A Delsarte–Yudin test of the axes through a cyclic code of length 6 and dimension 6 over GF(2) as a ground state of 1/r⁶ on ℝP⁵

N = 32 undirected axes in ℝ⁶ act as classical particles. Two at an angle θ have the distance r = sin θ. The energy E sums 1/r⁶ over all 496 pairs, and E₀ is its minimum. The candidate is the axes through the sequences of length 6 over GF(2) that obey the linear recurrence with characteristic polynomial z⁶ + 1, with each symbol replaced by ±1 and the whole vector normalized.

Bounds are rounded outwards (lower ones down, upper ones up). Unlike other decimals, differences from a bound (also as percentages) use its printed value.

Words that differ in w places have the inner product 1 − (1/3)w. The code is linear, and listing it gives each word's partners as 6 at w = 1, 15 at w = 2, 20 at w = 3, 15 at w = 4, 6 at w = 5, 1 at w = 6. Opposite points share an axis, so the counts at ± each inner product are added and halved.

With t = cos²θ, a pair has f(t) = 1/(1 − t)³. The zonal polynomials of ℝP⁵ are P₁ = (6t − 1)/5, P₂ = (80t² − 48t + 3)/35, P₃ = (112t³ − 120t² + 30t − 1)/21, P₄ = (2304t⁴ − 3584t³ + 1680t² − 240t + 5)/165, … Decimals are calculated from unrounded values, and then rounded.
t | partners n | f | P₁ | P₂ | P₃ | P₄
0 | 10 | 1 | −1/5 | 3/35 | −1/21 | 1/33
1/9 | 15 | 729/512 | −1/15 | −109/2835 | 733/15309 | −4003/120285
4/9 | 6 | 729/125 | 1/3 | −41/567 | −1121/15309 | 793/24057
So E/N = ½ Σ n f = 4246363/128000. The candidate's structure factors S_k = 1 + Σ n P_k are S₁ = 0, S₂ = 160/189, S₃ = 4096/5103, S₄ = 8032/8019, so it's a 1-design. Any configuration's S_k are sums of squares, and for h = Σ c_k P_k,
2E/N = 32c₀ − h(1) + Σ n (f − h) + Σ_(k≥1) c_k S_k.
A bound needs h ≤ f and c₁, c₂, … ≥ 0.

Interpolating f at its own 0, 1/9, 1/9, 4/9, 4/9 gives Newton coefficients 1, 1953/512, 36531/4096, 36.762, 116.73, and h = 3.1418 + 20.545 P₁ + 34.634 P₂ + 26.348 P₃ + 8.3597 P₄. It proves E₀/N ≥ 3.75, and misses the candidate by (c₂S₂ + c₃S₃ + c₄S₄)/2 ≈ 29.4.

In an ideal 2-design, the 31 partners would have Σt = 13/3, Σt² = 1. Radau quadrature puts them at 0 and the root of 13t − 3, with weights 12.22, 18.78. The divided differences of f at 0, 3/13, 3/13 are
order 0: 1, 2197/1000, 2197/1000
order 1: 5187/1000, 85683/10000
order 2: 146523/10000
Newton's products expand as
t = 1/6 + (5/6) P₁
t(t − 3/13) = 5/208 + (4/13) P₁ + (7/16) P₂
So h = 14187/6400 + (88309/10000) P₁ + 6.4104 P₂. The slack f − h = (169/10000)t(t − 3/13)²(1327 − 2094t + 867t²)/(1 − t)³ is nonnegative on [0, 1). Hence E₀/N ≥ (32c₀ − h(1))/2 = (32 × 14187/6400 − 8729/500)/2, and
26.73 ≤ E₀/N ≤ 33.18.

These bounds differ by 6.45, which is 19% of the upper bound. Of the slack, 4.9% comes from t = 1/9, 52.9% from t = 4/9 and 42.2% from S₂. The candidate is not a ground state: numerical descent reaches a verified E/N ≤ 27.04, which is below the candidate's E/N by 6.13, or 95% of the gap. So 26.73 ≤ E₀/N ≤ 27.04.

Lower degrees give 24.3 (degree 1, contacts at 0.14).